Saturation field of competing exchange on the square-hexagon-dodecagon lattice, J = (1, 1, −3)

Spins 1/2 sit on the infinite square-hexagon-dodecagon lattice (4.6.12). Its 2D cell has twelve sites (A1 to A12), and A10(−1,1) is A10 shifted by (−1,1) cells. Each cell's 18 bonds form three symmetry classes:
class 1, J₁ = 1: A1–A4, A2–A3, A5–A6, A7–A9, A8–A11, A10–A12 (making dimers)
class 2, J₂ = 1: A1–A2, A3–A4, A5–A11, A6–A8, A7–A10, A9–A12 (making dimers)
class 3, J₃ = −3: A1–A5, A2–A10(−1,1), A3–A8(0,1), A4–A9, A6–A7, A11–A12(−1,0) (making dimers)
H = Σ J Sᵢ·Sⱼ − h Σ Sᶻᵢ counts each bond once, with ħ = 1. Bound h*, the least h at which the fully polarized state is a ground state.

Bounds are rounded outwards (lower ones down, upper ones up), and a tiny safety margin can shift even round values. Gaps come from the printed bounds.

Let p₁, p₂, p₃ average the singlet projector Π = 1/4 − S·S by class, and n average ν = 1/2 − Sᶻ. A cell's energy exceeds the polarized state's by −6p₁ − 6p₂ + 18p₃ + 12hn. Since 0 ≤ Πᵢⱼ ≤ νᵢ + νⱼ, and the antiferromagnetic couplings sum to 2 at A1, h* ≤ 2.

Give a magnon, or one flipped spin, the amplitudes u = −2, 2, 2, −2, −3, 4, 4, −3, −3, −3, 4, 4 on A1, A2, A3, A4, A5, A6, A7, A8, A9, A10, A11, A12, changing sign with each step along the second axis. A bond's Π is then (Δu)²/2, and by class Σ(Δu)² is 4 × 7² = 196, 2 × 4² + 4 × 7² = 228 and 4 × 1² = 4. So h* ≥ (196 + 228 − 3 × 4)/(2 × 116) = 103/58 > 1.775.

This optimized state lies below the polarized one for h under its entry, by interval arithmetic.
state | h* ≥
one magnon, with Bloch phases (120°, −120°) per cell | 1.802
A search for compact bound states of two, three or four magnons found none that beats one magnon.

Spread the coefficients of −6p₁ − 6p₂ + 18p₃ + 12hn over a cluster to make an operator W, perhaps with added terms whose weights cancel over equivalent places. If W ≥ 0, then summing its symmetry copies shows that no state lies below the polarized one, so h* ≤ h. Here are two of 24 clusters tried with tuned weights, each the best trade-off of bound and simplicity in its size range:
I, a class-3 bond with its four neighbours: A1, A5, A4, A6, A2, A11
II, a class-1 bond with two of its four neighbours and four further sites: A1, A4, A5, A9, A6, A7, A11, A12
The table has the best h at which a search by Newton's method certified each, to 0.001, with the number of free weights in brackets.
cluster | sites | equal weights | tuned weights | added pair terms | added three-site terms | gap relative to 1.802 | seconds
I | 6 | 2.251 | 2.001 (2) | none free | none free | 11% | 0.7
II | 8 | 2.102 | 1.803 (5) | 1.803 (15) | 1.803 (41) | 0.055% | 0.6

At h = 1.81, number the sites of II from 1 to 8 and share out these weights evenly:
Π, class 1, total −6: −2 over 1–2; −4 over 3–5, 4–6
Π, class 2, total −6: −6 over 3–7, 4–8
Π, class 3, total 18: 12 over 1–3, 2–4; 6 over 5–6
ν, total 21.72: 3.2 over 1, 2; 9.32 over 3, 4; 3.2 over 5, 6; 6 over 7, 8
With 1 to 6 flipped spins, W's lowest levels are 0.0070, 0.22, 1.1, 2.3, 4.0, 8.4, and no other sector of flipped spins goes below the least of them. Interval Cholesky factorization proves W ≥ 0.0070 outside the polarized state, where it vanishes, so h* ≤ 1.81. The table's 1.803 comes from a separate certificate at that h, with the weights tuned to seven decimals.

The best upper bound is the table's entry for II with tuned weights, whose certificate isn't printed. So 1.802 ≤ h* ≤ 1.803. The two sides are only 0.001 apart.